Vibrational levels v = 0 to 6 of ²⁸Si³¹P⁻

The ¹Σ⁺ state of ²⁸Si³¹P⁻, not rotating, is modelled in cm⁻¹ on the whole line by

H = −2.58 d²/dx² + V, V = 43650y² + 700y³ + 600y⁴ − 900y⁵, y = 1 − e⁻ˣ < 1.

Here x = 1.5(r − 2.024) for a bond length r in Å, and the reduced mass 14.7 u gives the kinetic coefficient K = 2.58. V was fitted to CCSD(T)/def2-TZVPPD energies from 1.80 to 2.31 Å (rms error 2 cm⁻¹ about its unrounded minimum) and made to keep a single well outside that range; the rounded numbers define H.

Enclose the eigenvalues E₀ < … < E₆. Could a single Morse curve have these 7 levels? All claims are about this model, not about experiment.

Bounds, including derived ones and any figure marked "at least", are rounded outwards (lower ones down, upper ones up). Unless stated otherwise, widths and differences come from the printed numbers.

A lower bound on E₆ from a trial function needs one on E₇ first. The Morse curve M = 43700(y + 0.0007)² − 9 lies under V, since V − M ≈ 8.979 − 61.18y − 50y² + 700y³ + 600y⁴ − 900y⁵ is never negative for y ≤ 1 (Sturm's theorem). Its levels, 672.0235(v + ½) − 2.58(v + ½)² − 9, are lower bounds by the min–max principle: E₀ ≥ 326.3, E₁ ≥ 993.2, E₂ ≥ 1654.9, E₃ ≥ 2311.4, E₄ ≥ 2962.8, E₅ ≥ 3609.0, E₆ ≥ 4250.1 and E₇ ≥ 4886.0.

As trial functions take φ_v = exp(−(129.755 − v)x − 130.2e⁻ˣ) L_v^(259.51 − 2v)(260.4e⁻ˣ), with L a Laguerre polynomial. They are the eigenfunctions of a Morse curve close to 43736(y + 0.000422)², and their mean energies ε and variances σ² are rational. Kato's inequalities, ε − σ²/(β − ε) ≤ E_v ≤ ε + σ²/(ε − α) for E_(v−1) ≤ α < ε < β ≤ E_(v+1), pass each level's best bound so far to its neighbour. Going down, the first step is 4258.08978 − 15.267/(4886.0 − 4258.08978) for E₆. Going up from E₀ ≤ 334.9815, the first step is 1001.21113 + 7.8949/666.22963 for E₁.

v | ε | σ² | lower | upper
0 | 334.98140 | 3.574 | 334.9760 | 334.9815
1 | 1001.21113 | 7.8949 | 1001.1991 | 1001.2230
2 | 1662.49954 | 8.0975 | 1662.4871 | 1662.5118
3 | 2318.83901 | 6.7905 | 2318.8285 | 2318.8494
4 | 2970.22207 | 6.264 | 2970.2123 | 2970.2317
5 | 3616.64140 | 8.5142 | 3616.6281 | 3616.6546
6 | 4258.08978 | 15.267 | 4258.0654 | 4258.1136

Lehmann's method uses all functions at once: if (H − λ)(H − 4886.0) is negative on a j-dimensional space, at least j levels lie between λ and 4886.0, and as at most 7 lie below that, E_(7−j) > λ. Take exp(−(123.755 + k)x − 130.2e⁻ˣ) for k = 0, …, N − 1, which span φ₀ to φ₆ at N = 7. With Ritz values from above, the widths for some of the levels, in parts per million of the fundamental (666.2 cm⁻¹), are as follows. The first row is the table above, and the others are taken before rounding. Only the first row's time includes optimizing the exponents.

functions | E₀ | E₁ | E₃ | E₄ | E₅ | E₆ | time
one each | 8.3 | 36 | 31 | 29 | 40 | 72 | 700 ms
N = 7 | <0.001 | <0.001 | 0.20 | 3.5 | 7.6 | 29 | 7 ms
N = 11 | <0.001 | <0.001 | <0.001 | <0.001 | <0.001 | 0.0070 | 10 ms
N = 15 | <0.001 | <0.001 | <0.001 | <0.001 | <0.001 | <0.001 | 10 ms

For v = 2 and 3, ε is provably below E_v (by up to 0.0011), so the mean alone would have been a false upper bound. The best of these enclosures for ²⁸Si³¹P⁻, rounded outwards, are:

v | E_v | E_v − 2E_(v−1) + E_(v−2)
0 | [334.97626, 334.97627] | –
1 | [1001.21002, 1001.21003] | –
2 | [1662.50044, 1662.50045] | [−4.94336, −4.94332]
3 | [2318.84010, 2318.84011] | [−4.95078, −4.95074]
4 | [2970.22172, 2970.22173] | [−4.95806, −4.95802]
5 | [3616.63813, 3616.63814] | [−4.96523, −4.96519]
6 | [4258.08228, 4258.08229] | [−4.97228, −4.97224]

A Morse spectrum has equal second differences, so these levels are not one. Extrapolating it from the lowest three gives 15E₂ − 24E₁ + 10E₀ for v = 6. That lies in [4258.22848, 4258.22897], and is too high by at least 0.14 cm⁻¹.

Gaps and ratios use the printed bounds unless stated. Intermediate decimals and uncertified values are each rounded from full precision.